Pairing of 4 active spin-½ fermions in an evenly spaced ladder of 4-fold levels: quasi-spin bounds

The model keeps six levels at ε = 0, 1, 2, 3, 4, 5 (in model units), with room for Ω = 2, 2, 2, 2, 2, 2 time-reversed pairs. All 4 spin-½ fermions are paired (seniority 0). With p_j pairs in level j, and S₊ = Σ S_j₊ creating a pair in any state,
H = 2 p₂ + 4 p₃ + 6 p₄ + 8 p₅ + 10 p₆ − G S₊S₋, G = 0.4.
Bound the lowest energy E in this sector.

Bounds are rounded outwards (lower ones down, upper ones up), and the terms that go into them to the safe side. Gaps come from the printed numbers, unless stated otherwise.

The levels are quasi-spins 1, 1, 1, 1, 1, 1, with S_j₊S_j₋ = p_j(Ω_j − p_j + 1). The Fermi sea p = (2, 0, 0, 0, 0, 0) gives E ≤ 0 − 0.4·(2·1) = −0.8. The total quasi-spin is ≤ 6, so its Casimir gives S₊S₋ ≤ 2·11 = 22 and E ≥ 0 − 0.4·22 = −8.8. The state φ that attains 22 fills each level to 1/6, and has energy (1/6)·60 − 8.8 ≤ 1.200.

Schur complement. The state φ draws 2 of 12 places without replacement, so its energy variance is (2·10/11)·[440/12 − (60/12)²] ≤ 21.2122. Orthogonal to φ the quasi-spin is ≤ 5, so S₊S₋ ≤ 1·10 and H ≥ 0 − 0.4·10 = −4. The lower root of (1.2 − E)(−4 − E) = 21.2122 gives E ≥ −6.689.

Cooper pairs as bosons. Since p_j ≥ S_j₊S_j₋/Ω_j, Cauchy–Schwarz shows that each pair has at least the energy z, for any z < 0 with G Σ Ω_j/(2ε_j − z) ≤ 1. At z = −1.9348 that sum is 0.4·(2/1.9348 + 2/3.9348 + 2/5.9348 + 2/7.9348 + 2/9.9348 + 2/11.9348) < 1, so E ≥ 2·(−1.9348) ≥ −3.870.

Cauchy–Schwarz. With weights w = 0.33, 0.248, 0.153, 0.111, 0.087, 0.071 of sum 1, S₊S₋ ≤ Σ S_j₊S_j₋/w_j, so H ≥ Σ f_j(p_j) with convex f_j:
f₁ = −(0.4/0.33) p(3 − p), increments −2.424, 0
f₂ = 2 p − (0.4/0.248) p(3 − p), increments −1.226, 2.000
f₃ = 4 p − (0.4/0.153) p(3 − p), increments −1.229, 4.000
f₄ = 6 p − (0.4/0.111) p(3 − p), increments −1.207, 6.000
f₅ = 8 p − (0.4/0.087) p(3 − p), increments −1.195, 8.000
f₆ = 10 p − (0.4/0.071) p(3 − p), increments −1.268, 10.000
The 2 smallest increments end at −1.268 (next: −1.229) and give p = (1, 0, 0, 0, 0, 1), so E ≥ −2.4243 + 0 + 0 + 0 + 0 − 1.2677 ≥ −3.692.

Barta. No off-diagonal element of H is positive, so E is at least the least local energy Hψ/ψ of any ψ > 0. With the amplitude Π x_j^p_j on each placement of the 2 pairs, Hψ/ψ = Σ 2ε_j p_j − G[2 + (Σ p_j/x_j)(Σ (Ω_j − p_j) x_j)]. For x = 1, 0.4917, 0.326, 0.2438, 0.1947, 0.1621, the five lowest of the 21 fillings p and the highest are
(0, 0, 0, 0, 2, 0): 16 − 0.4·(2 + 10.2723·4.4472) ≥ −3.074
(0, 0, 0, 2, 0, 0): 12 − 0.4·(2 + 8.2035·4.349) ≥ −3.071
(0, 0, 0, 0, 0, 2): 20 − 0.4·(2 + 12.3381·4.5124) ≥ −3.070
(2, 0, 0, 0, 0, 0): 0 − 0.4·(2 + 2·2.8366) ≥ −3.070
(0, 2, 0, 0, 0, 0): 4 − 0.4·(2 + 4.0676·3.8532) ≥ −3.070
(1, 0, 0, 0, 0, 1): 10 − 0.4·(2 + 7.1691·3.6745) ≥ −1.338
So E ≥ −3.074.

The projected BCS state (S₁₊ + 0.49 S₂₊ + 0.3 S₃₊ + 0.22 S₄₊ + 0.17 S₅₊ + 0.14 S₆₊)²|0⟩/2! has a squared norm of about 3.00, the t² coefficient of (1 + t)² (1 + 0.2401 t)² (1 + 0.09 t)² (1 + 0.0484 t)² (1 + 0.0289 t)² (1 + 0.0196 t)². It has ⟨p⟩ ≈ 1.23, 0.418, 0.166, 0.0904, 0.0544, 0.0370 and, from unrounded values, Σ 2ε_j⟨p_j⟩ ≤ 2.84595 and ⟨S₊S₋⟩ ≥ 13.98428, so E ≤ 2.84595 − 0.4·13.98428 ≤ −2.7477. Barta's least and greatest local energies Hψ/ψ for a converged ψ > 0 (21 components, 20 ms) give −2.7597 ≤ E ≤ −2.7596, with ⟨p⟩ ≈ 1.25, 0.406, 0.168, 0.0891, 0.0547, 0.0369. That upper bound is a gain of 1.9596 on the sea, of which this projected state misses 0.61%.

The column G = 0.4 gives the gap from each lower bound above to −2.7596, as a share of that gain. The other two use their own gains, and retuned, unrounded bounds.
method | G = 0.1 | G = 0.4 | G = 1.6 | time
Casimir | 3300% | 308% | 39% | <1 ms
Schur | 4608% | 201% | 3.5% | <1 ms
bosons | 13% | 57% | 14% | 0.2 s
Cauchy–Schwarz | 0.60% | 48% | 14% | 40 ms
Barta | 82% | 16% | 0.47% | 40 ms